A band-filling lower bound for the Hubbard model on the pyrochlore lattice at n = 3/2

Spin-½ electrons move on an infinite three-dimensional lattice with sites A, B, C and D in each cell. Each cell's bonds, with the far end's cell offset in brackets, are A–B, A–C, A–D, B–C, B–D, C–D, B–A(1,0,0), C–A(0,1,0), D–A(0,0,1), B–D(1,0,−1), B–C(1,−1,0), C–D(0,1,−1). Each site has six bonds.

  H = −Σ_bonds t T_ij + Σ_sites U d_i,

with T_ij = Σ_σ (c†_iσ c_jσ + h.c.), n_i = n_i↑ + n_i↓ and d_i = n_i↑ n_i↓. Here t = 1 and U = 4. There are n = 3/2 electrons per site, or 6 per cell, and e is the ground-state energy per site. How well does Pauli's principle for the Hubbard operators bound e?

Bounds are rounded outwards (lower ones down, upper ones up), and a tiny safety margin can shift even round values. Gaps come from the printed numbers.

All sites are equivalent, so a ground state averaged over lattice symmetries and spin rotations has ⟨n_iσ⟩ = 3/4. Split c_σ into ξ_σ = c_σ(1 − n_−σ) and η_σ = c_σ n_−σ. Their mean anticommutators are 1/4 and 3/4, with no cross term. On a site Σ_σ η†η = 2d and ξ†η = 0, so for any μ and λ, H − μN is a quadratic form in (ξ, η). Each level ε of the hopping matrix gives it the block [[ε − μ, ε − λ], [ε − λ, ε − μ + 2]]. Since 0 ≤ A†A ≤ {A, A†} for any sum A of these operators, the matching block of occupations lies between 0 and diag(1/4, 3/4). Its least energy f is the sum of the negative eigenvalues of that diagonal matrix times the form's block. They solve E² − τE + D = 0, with τ the product's trace and D its determinant. With both spins,
  e ≥ 1.5μ + 2 avg f(ε),
where avg is the mean over the levels.

At wave vector k the levels solve ε⁴ − (12 + 2 cos k₁ + 2 cos k₂ + 2 cos k₃ + 2 cos(k₁ − k₃) + 2 cos(k₁ − k₂) + 2 cos(k₂ − k₃))ε² + (16 + 8 cos k₁ + 8 cos k₂ + 8 cos k₃ + 8 cos(k₁ − k₃) + 8 cos(k₁ − k₂) + 8 cos(k₂ − k₃))ε − 8 cos k₁ − 8 cos k₂ − 8 cos k₃ − 8 cos(k₁ − k₃) − 8 cos(k₁ − k₂) − 8 cos(k₂ − k₃) = 0. Let w sum the products of t over the walks of j steps from A to each site. By j:
    1: 1 on B(−1,0,0), C(0,−1,0), D(0,0,−1), B, C, D. Σw² = 6.
    2: 6 on A; 2 on 6 sites; 1 on 18 sites. Σw² = 78.
    3: 13 on 6 sites; 12 on A; 4 on 18 sites; 2 on 6 sites; 1 on 42 sites. Σw² = 1512.
    4: 78 on A; 50 on 6 sites; 25 on 12 sites; 24 on 6 sites; 12 on 6 sites; 8 on 12 sites; 7 on 24 sites; 6 on 6 sites; 2 on 24 sites; 1 on 54 sites. Σw² = 35214.
    5: 300 on A; 252 on 6 sites; 126 on 12 sites; 120 on 6 sites; 80 on 6 sites; 56 on 12 sites; 48 on 24 sites; 41 on 6 sites; 20 on 6 sites; 18 on 12 sites; 16 on 6 sites; 10 on 24 sites; 9 on 24 sites; 8 on 6 sites; 4 on 18 sites; 2 on 66 sites; 1 on 42 sites. Σw² = 902496.
    6: 1512 on A; 1176 on 6 sites; 682 on 12 sites; 641 on 6 sites; 460 on 6 sites; 348 on 12 sites; 291 on 24 sites; 242 on 6 sites; 156 on 6 sites; 140 on 12 sites; 120 on 6 sites; 83 on 12 sites; 80 on 12 sites; 72 on 24 sites; 62 on 6 sites; 44 on 18 sites; 25 on 24 sites; 24 on 12 sites; 22 on 6 sites; 21 on 24 sites; 14 on 12 sites; 12 on 24 sites; 10 on 6 sites; 6 on 26 sites; 3 on 48 sites; 2 on 54 sites; 1 on 54 sites. Σw² = 24590208.
The moment M_j = avg ε^j is (−1)^j w at the start, and M_2j = Σw². These and longer walks give M_1 = 0, M_2 = 6, M_3 = −12, M_4 = 78, M_5 = −300, M_6 = 1512, M_7 = −7056 and M_8 = 35214.

A site's |t| add up to 6, so x = ε/6 lies in [−1, 1], and any polynomial p(x) ≤ f there gives a bound. It suffices that p ≤ 0, p ≤ τ and p² − τp + D ≥ 0, which exact root isolation confirms. The mean of x^j is M_j/6^j.
  μ = 3.1, λ = 1.9: τ = ε − 1.6, D = −0.075ε − 0.0375, p = −3.119x² + 4.531x − 1.773, and 4.65 + 2(−1.773 − 3.119 × 1/6) gives e ≥ 0.0643.
  μ = 3.6, λ = 2.4: τ = ε − 2.1, D = −0.075ε, p = −3.752x⁴ − 4.766x³ − 1.347x² + 6.08x − 2.12, and 5.4 + 2(−2.12 − 1.347 × 1/6 − 4.766 × (−1/18) − 3.752 × 13/216) gives e ≥ 0.7889.
  μ = 3.8, λ = 2.2: τ = ε − 2.3, D = −0.225ε + 0.375, p = −13.007x⁶ − 25.322x⁵ − 14.255x⁴ − 0.44x³ + 1.33x² + 6.107x − 2.341, and 5.7 + 2(−2.341 + 1.33 × 1/6 − 0.44 × (−1/18) − 14.255 × 13/216 − 25.322 × (−25/648) − 13.007 × 7/216) gives e ≥ 0.9051.
For the last, with each entry rounded from its exact value:
ε | τ | D | roots | f | p
−6 | −8.300 | 1.725 | −8.087, −0.213 | −8.300 | −8.618
−4.5 | −6.800 | 1.388 | −6.589, −0.211 | −6.800 | −6.804
−3 | −5.300 | 1.050 | −5.094, −0.206 | −5.300 | −5.310
−1.5 | −3.800 | 0.713 | −3.602, −0.198 | −3.800 | −3.812
0 | −2.300 | 0.375 | −2.123, −0.177 | −2.300 | −2.341
1.5 | −0.800 | 0.038 | −0.750, −0.050 | −0.800 | −0.822
3 | 0.700 | −0.300 | −0.300, 1.000 | −0.300 | −0.895
4.5 | 2.200 | −0.638 | −0.259, 2.459 | −0.259 | −10.033
6 | 3.700 | −0.975 | −0.247, 3.947 | −0.247 | −47.928

Upper bounds come from trial states. Uncorrelated sites, filled at random so as to minimize just the on-site terms, have energy 2. A Hartree–Fock state (local spins up to 0.25, a net spin of 0.25 per site) gives e ≤ 1.00134. Separate rods holding 17/24 of the bonds, in matrix-product states of bond dimension 50, give e ≤ 1.18748. A gap is the distance from a lower bound to 1.00134, relative to the energy 2 − 1.00134 = 0.99866 gained over the uncorrelated sites.

Higher degrees use longer walks:
highest degree allowed | μ | λ | lower bound | gap | seconds
2 | 3.1 | 1.9 | 0.06433 | 94% | 0.2
4 | 3.6 | 2.4 | 0.78892 | 21% | 0.1
6 | 3.8 | 2.2 | 0.90515 | 9.6% | 0.1
8 | 3.87 | 2.16 | 0.94195 | 5.9% | 0.2
12 | 3.95 | 2.07 | 0.97115 | 3.0% | 0.2
16 | 3.96 | 2.05 | 0.98098 | 2.0% | 0.4
24 | 3.98 | 2.02 | 0.99041 | 1.1% | 1

Bounding the two parts of H separately gives −1.01397 for the free band (at degree 24) and 2 for the on-site term, or 0.98603 together, a gap of 1.5%. With λ = μ, so that no multiple of ξ†η = 0 is added to H − μ Σ c†c, degree 24 gives 0.09080 in place of 0.99041.

Anderson's bound instead spreads one cell of H − μN over equivalent terms of an operator h on the sites A001 B001 C001 D001 D010 A011, numbered from 1, and takes its lowest level over all particle numbers. Sites are named by position, so B100 is site B of cell (1,0,0). The best weights, at μ = 6, round to
  h = −6(T_12 + T_14 + T_24)/3 − 6(T_13 + T_23 + T_34)/3 + 7(d_1 + d_2 + d_4)/3 + 2.33 d_3 + 6.67(d_5 + d_6)/2 − 13(n_1 + n_2 + n_4)/3 − 4.33 n_3 − 6.67(n_5 + n_6)/2.
With 0, 1, 2, … electrons the lowest levels are about 0.00, −10.33, −20.14, −23.48, −26.81, −28.63, −30.49, −32.000, −32.000, −32.000, −32.000, −32.000, −32.000. The proved minimum gives e ≥ [−32.00001 + 6 × 6]/4 ≥ 0.99999.
Below, U varies, and new upper bounds are from mean-field states.
U | separate parts | degree 24 | cluster | upper bound
1 | −0.51397 | −0.50960 | −0.50001 | −0.49866
2 | −0.01397 | −0.00960 | −0.00001 | 0.00134
4 | 0.98603 | 0.99041 | 0.99999 | 1.00134
8 | 2.98603 | 2.99042 | 2.99999 | 3.00134
16 | 6.98603 | 6.99042 | 6.99999 | 7.00134
The cluster beats the degree-24 bound in every row.

Result: 0.99999 ≤ e ≤ 1.00134, a gap of 0.14%. The lower bound comes from the cluster, as worked above.